The mixture A₄B₂ in a three-dimensional trap, with Gaussian forces

Four bosons A of mass 3 and two bosons B of mass 1 move in ℝ³, each with p²/2m + ½mx² (ħ = ω = 1). A pair at distance r has V = exp(−r²/2.25) for AA, V = −2 exp(−r²/2.25) for AB and V = −exp(−r²/2.25) for BB. E is the ground-state energy.

Bounds, including those on the pairs' levels, are rounded outwards (lower ones down, upper ones up). The gap and percentages come from the printed numbers.

The total mass is 12 + 2 = 14. Post's identity makes H − 3/2 a sum of pair terms ½wp² + ½kr² + V, with k = mm′/14 and w = (m + m′)²/(14mm′). Bazley's projection certifies their levels.
pair | number | k | w | √(wk) | first order | level ≥
AA | 6 | 9/14 | 2/7 | 0.4286 | 0.6429 + 0.6776 | 1.2680
AB | 8 | 3/14 | 8/21 | 0.2857 | 0.4286 − 0.9951 | −0.8356
BB | 1 | 1/14 | 2/7 | 0.14286 | 0.2143 − 0.3852 | −0.3264
So E ≥ 1.5 + 6 × 1.2680 − 8 × 0.8356 − 0.3264 = 2.0968.

The internal kinetic energy of A₄ and B₂ can be reshared, since any normalized mix of pᵢ − P/N, pⱼ − P′/N′ and two species' relative momentum is conjugate to r, with P and P′ their total momenta. A share s from N bosons of total mass M gives like pairs w = 4s/M, and n unlike pairs √w = Σ√(s(N − 1)²/Mn) + √((M + M′)²/14MM′n). A gives 0.25 (was 6/7) to AA and 0.75 (was 1/7) to AB; B gives 0.83 (was 6/7) to AB and 0.17 (was 1/7) to BB (0.53 s to optimize).
pair | w, rounded down | √(wk) | first order | level ≥
AA | 0.25 × 1/3 ≥ 0.083333 | 0.23145 | 0.3472 + 0.8004 | 1.0886
AB | [√(0.75 × 3/32) + √(0.83 × 1/16) + √(7/96)]² ≥ 0.58210 | 0.3532 | 0.5298 − 0.8770 | −0.6015
BB | 0.17 × 2 ≥ 0.34000 | 0.15584 | 0.2338 − 0.3618 | −0.2763
Now E ≥ 1.5 + 6 × 1.0886 − 8 × 0.6015 − 0.2763 = 2.9433.

From above take exp(−½Σar²), with a = 0.5 for AA, 0.48 for AB and 0.18 for BB. A pair has ⟨r²⟩ = (3/2)R and ⟨exp(−r²/2.25)⟩ = (1 + R/2.25)^(−3/2), where R is its resistance in a network of conductances a. Modes within A have stiffness 4 × 0.5 + 2 × 0.48 = 2.96 and within B have stiffness 4 × 0.48 + 2 × 0.18 = 2.28. Energies are rounded up.
pair | R | (3/4)a(1/m + 1/m′) | (3/4)kR | ⟨V⟩ | all such pairs
AA | 2/2.96 ≈ 0.67568 | 0.25000 | 0.32578 | 0.67443 | 7.50126
AB | (3/4)/2.96 + (1/2)/2.28 + 1/3.840 ≈ 0.7331 | 0.48000 | 0.11782 | −1.31009 | −5.69816
BB | 2/2.28 ≈ 0.8772 | 0.27000 | 0.04700 | −0.61029 | −0.29329
With the centre of mass, E ≤ 3.0099.

So 2.9433 ≤ E ≤ 3.0099. The gap 0.0666 is 0.44% of the trial state's Σ|⟨V⟩| = 15.1, and resharing closed 93% of Post's. Gaussians of the unrounded widths overshoot the reshared levels by totals of 0.0247 for AA, 0.0380 for AB and 0.0037 for BB, leaving 0.0002 for the trial state's extra kinetic energy and rounding. Attraction wins, as E is below the free 9. Without the trap this state has internal energy −1.434 or less, so some of the atoms bind by themselves.

Changing only AB gives:
V for AB | A's share to AB | Post | reshared | upper
2 exp(−r²/2.25) | 0.13 | 17.024 | 17.251 | 18.295
−exp(−r²/2.25) | 0.56 | 7.578 | 7.974 | 8.030
−4 exp(−r²/2.25) | 0.91 | −10.057 | −8.218 | −8.149